H₄³⁺ as a T, lowest π state: a lower bound from the local energy of a combination of Slater functions

An electron moves around these fixed nuclei, with positions (x, y, z) in bohr:
  1: charge 1 at (−0.5, 0, 0)
  2: charge 1 at (1.5, 0, 0)
  3: charge 1 at (−0.5, 2, 0)
  4: charge 1 at (−0.5, −2, 0)
E is the lowest level that is odd in z. In atomic units, without the constant repulsion between the nuclei, H = −∇²/2 + V, where V is the sum over the nuclei of −(charge)/(distance from the nucleus). The lowest such state is χ = z times a positive function, as it has no nodes beyond those that its symmetry forces. Since ∇²χ = 0, ∇²(χf) = χΔf, where Δf = ∇²f + 2∇χ·∇f/χ.
A variational calculation with many Gaussians gives E ≈ −1.1220 (computed). The task is to prove a lower bound without a basis set.

Terms that are alike share a coefficient, and are written as sums:
  Σ is over all the nuclei
  Σ_A is over nucleus 1
  Σ_C is over nuclei 3 and 4
  Σ_K is over the pair (1, 2), 2.0 apart
  Σ_L is over the pairs (1, 3) and (1, 4), 2.0 apart
  Σ_M is over the pairs (2, 3) and (2, 4), 2.8 apart
  Σ_T is over the triples (1, 2, 3) and (1, 2, 4)
Inside a sum, a, b and d are the electron's distances from the first, second and third nucleus. So |∇a| = 1 and Δa = 4/a, and c = ∇a·∇b is the cosine of the angle between the directions to the two nuclei. Also r² = x² + y² + z².

For a positive function P, which may have cusps but no kink across a surface, the local energy of φ = χP is
  W = Hφ/φ = V − ΔP/(2P).
For any state ψ of this symmetry, integration by parts gives ⟨ψ|H − W|ψ⟩ = ∫|∇ψ − ψ∇φ/φ|²/2 ≥ 0, so E ≥ inf W (Barta's inequality). If P is a linear combination of fixed functions, W ≥ a given bound is one linear constraint on the coefficients for each point, so the best bound comes from linear programs, and needs no integrals. Only a few constraints are active. Adding a multiple of f to P changes W at the rate ((V − W)f − Δf/2)/P. The sum of these rates, weighted by the active constraints' Lagrange multipliers, is the rate at which the best bound starts to change, so it gives the coefficient's sign. The exception is an f that outgrows P far away, as a negative coefficient would then make P negative. Limits are for ε → 0⁺. Where W diverges, the constraint is that its leading coefficient is not negative, and the rates are those of that coefficient. The rates use the printed coefficients. Multipliers and optimized values are only computed. The multipliers add up to 1, apart from those where W diverges, and negligible ones are left out. “Proved” means that P > 0 and W ≥ the bound were verified for all configurations by interval arithmetic on boxes, with 1/r as a coordinate far away, and with each pole bounded through its coefficient. Proved bounds are rounded down, and the gaps and their percentages come from the bounds and E as printed.

Far away, W tends to −k²/2 if P falls off as exp(−kr), so the bound can only approach E if k ≤ √(−2E) ≈ 1.50. Start with equal orbitals on all the nuclei, P = Σ(exp(−1.2a)). At a nucleus, W has a pole with coefficient 2.4/P minus the charge. For one nucleus of each kind:
  nucleus 1: P ≈ 1.272, coefficient 0.887
  nucleus 2: P ≈ 1.158, coefficient 1.073
  nucleus 3: P ≈ 1.133, coefficient 1.118
No pole is negative, and E ≥ −1.54 is proved, which leaves a gap of 0.42 to the computed E. W is lowest at (0.4, 0.8, 0), 1.2 from nucleus 1, which is constraint (1).

Each new term comes from a scan of simple ones, with exponents and constants sized from the variational calculation. Every candidate in turn is added, with all the coefficients roughly optimized, and is set aside if that fails or makes them very large. One of the rest is picked by how close its bound comes to the computed E, with a penalty for a long formula. The other candidates shown are sampled afterwards, favouring those that gain, but leaving out any that beat it or nearly tie. Pairs of the candidates shown are tried too, though some may be skipped. A pair is kept only if it looks clearly better than those tried that include the term picked and have no tiny coefficient. These tries are reported only when they are adopted.

Round 1. About 110 candidates are tried for a term βf, including these:
  f = Σ_L(exp(−0.6a − 0.6b)), Δf = Σ_L((−2.4/a − 2.4/b + 0.72(1 + c)) exp(−0.6a − 0.6b)).
  f = Σ_M(exp(−0.24a − 0.96b)), Δf = Σ_M((−0.96/a − 3.84/b + 0.0576(17 + 8c)) exp(−0.24a − 0.96b)).
  f = Σ_T(exp(−0.4a − 0.4b − 0.4d)).
  f = Σ_K(a exp(−1.2b)), Δf = Σ_K((4/a − 4.8a/b + 1.44a − 2.4c) exp(−1.2b)). It outgrows P far away, so β ≥ 0.
  f = Σ_K((a² − b²) exp(−2a)), Δf = Σ_K((−16a + 8b²/a + 4a² − 4b² + 8bc) exp(−2a)).
  f = Σ_K(exp(−a − b)), Δf = Σ_K((−4/a − 4/b + 2 + 2c) exp(−a − b)).
With all the coefficients optimized again:
  f | rate at (1) | best β | bound
  Σ_L(exp(−0.6a − 0.6b)) | 0.093 | 0.53 | −1.51
  Σ_M(exp(−0.24a − 0.96b)) | 0.047 | no gain (meaning under about 1% of what is left to gain)
  Σ_T(exp(−0.4a − 0.4b − 0.4d)) | 0.24 | 3.4 | −1.25
  Σ_K(a exp(−1.2b)) | −0.60 | no gain
  Σ_K((a² − b²) exp(−2a)) | 0.84 | 0.072 | −1.47
  Σ_K(exp(−a − b)) | 0.16 | 5.1 | −1.35
Keep Σ_T(exp(−0.4a − 0.4b − 0.4d)), so that P = Σ(exp(−1.2a)) + β Σ_T(exp(−0.4a − 0.4b − 0.4d)).
With β = 4, E ≥ −1.257 is proved, which leaves a gap of 0.14.
At the optimum, the active constraint is:
  (1) (−0.8, 0.9, 0.4), 1.0 from nucleus 1: multiplier 1

Round 2. About 110 candidates are tried for a term γf, including these:
  f = Σ_A(exp(−1.2a)), Δf = Σ_A((1.44 − 4.8/a) exp(−1.2a)).
  f = Σ_L(exp(−0.96a − 0.24b)), Δf = Σ_L((−3.84/a − 0.96/b + 0.0576(17 + 8c)) exp(−0.96a − 0.24b)).
  f = Σ_L(exp(−1.2a)/(5 + b)), Δf = Σ_L((−4.8/(a(5 + b)) + 1.44/(5 + b) − 4/(b(5 + b)²) + 2.4c/(5 + b)² + 2/(5 + b)³) exp(−1.2a)).
  f = Σ_L(exp(−1.2a)/(2 + b)), Δf = Σ_L((−4.8/(a(2 + b)) + 1.44/(2 + b) − 4/(b(2 + b)²) + 2.4c/(2 + b)² + 2/(2 + b)³) exp(−1.2a)).
  f = Σ_C(a³ exp(−1.2a)), Δf = Σ_C((18a − 12a² + 1.44a³) exp(−1.2a)). It outgrows P far away, so γ ≥ 0.
  f = Σ_L(b exp(−1.2a)), Δf = Σ_L((4/b − 4.8b/a + 1.44b − 2.4c) exp(−1.2a)). It outgrows P far away, so γ ≥ 0.
With all the coefficients optimized again:
  f | rate at (1) | best γ | bound
  Σ_A(exp(−1.2a)) | 0.063 | 0.68 | −1.236
  Σ_L(exp(−0.96a − 0.24b)) | 0.12 | 1.2 | −1.205
  Σ_L(exp(−1.2a)/(5 + b)) | 0.027 | 5.4 | −1.209
  Σ_L(exp(−1.2a)/(2 + b)) | 0.066 | 4.9 | −1.188
  Σ_C(a³ exp(−1.2a)) | −1.4 | no gain
  Σ_L(b exp(−1.2a)) | −0.11 | no gain
Keep Σ_L(exp(−1.2a)/(2 + b)), so that P = Σ(exp(−1.2a)) + β Σ_T(exp(−0.4a − 0.4b − 0.4d)) + γ Σ_L(exp(−1.2a)/(2 + b)).
With γ = 5 and β = 8, E ≥ −1.189 is proved, which leaves a gap of 0.067.
At the optimum, the active constraints are:
  (1) (−1, 1.3, 0.9), 1.2 from nucleus 3: multiplier 0.7
  (2) (0.7, 0, 1), 1.3 from nucleus 2: multiplier 0.3

Round 3. So far k = 1.2. Try other values in P = Σ(exp(−ka)) + β Σ_T(exp(−ka/3 − kb/3 − kd/3)) + γ Σ_L(exp(−ka)/(2 + b)), with k/3 rounded up to two digits, optimizing the coefficients for each:
  k = 1: −1.395
  k = 1.1: set aside (meaning that the optimization failed, or made a coefficient far larger)
  k = 1.2: −1.188
  k = 1.3: −1.194
  k = 1.4: −1.246
So k stays at 1.2.

Round 4. About 110 candidates are tried for a term δf, including these:
  f = Σ_L((a − b) exp(−1.2a)), Δf = Σ_L((4/a − 4/b − 7.2 + 4.8b/a + 1.44a − 1.44b + 2.4c) exp(−1.2a)).
  f = Σ_L(exp(−0.6a − 0.6b)).
  f = Σ_M(a² exp(−1.2b)), Δf = Σ_M((10 − 4.8a²/b + 1.44a² − 4.8ac) exp(−1.2b)). It outgrows P far away, so δ ≥ 0.
  f = Σ_L((a + b)² exp(−0.6a − 0.6b)), Δf = Σ_L((8(a + b)/a − 2.4(a + b)²/a + 8(a + b)/b − 2.4(a + b)²/b + 4(1 + c) − 4.8(1 + c)(a + b) + 0.72(1 + c)(a + b)²) exp(−0.6a − 0.6b)). It outgrows P far away, so δ ≥ 0.
With all the coefficients optimized again:
  f | rates at (1), (2) | weighted sum | best δ | bound
  Σ_L((a − b) exp(−1.2a)) | 0.085, 0.020 | 0.066 | 0.42 | −1.173
  Σ_L(exp(−0.6a − 0.6b)) | 0.032, −0.023 | 0.016 | 1.1 | −1.180
  Σ_M(a² exp(−1.2b)) | −0.023, −0.22 | −0.082 | no gain
  Σ_L((a + b)² exp(−0.6a − 0.6b)) | −0.96, −0.67 | −0.87 | no gain
Keep Σ_L((a − b) exp(−1.2a)), so that P = Σ(exp(−1.2a)) + β Σ_T(exp(−0.4a − 0.4b − 0.4d)) + γ Σ_L(exp(−1.2a)/(2 + b)) + δ Σ_L((a − b) exp(−1.2a)).
With δ = 0.4, γ = 7.5 and β = 12, E ≥ −1.175 is proved, which leaves a gap of 0.053.

So far, P = Σ(exp(−1.2a)) + 12 Σ_T(exp(−0.4a − 0.4b − 0.4d)) + 7.5 Σ_L(exp(−1.2a)/(2 + b)) + 0.4 Σ_L((a − b) exp(−1.2a))
gives E ≥ −1.175. The gap is 4.7% of the binding energy, −E.

The search went further. Those steps are left out, as each gained little or was not proved, but they did lead to a better bound. The best one proved is E ≥ −1.163, which leaves a gap of 0.041, and comes from
  P = Σ(exp(−1.2a)) + 11 Σ_T(exp(−0.4a − 0.4b − 0.4d)) + 9.4 Σ_L(exp(−1.2a)/(2 + b)) + 0.7 Σ_L((a − b) exp(−1.2a)) + 1.3 Σ_K(exp(−0.6a − 0.6b)) + 0.8 Σ_A(a² exp(−2a)).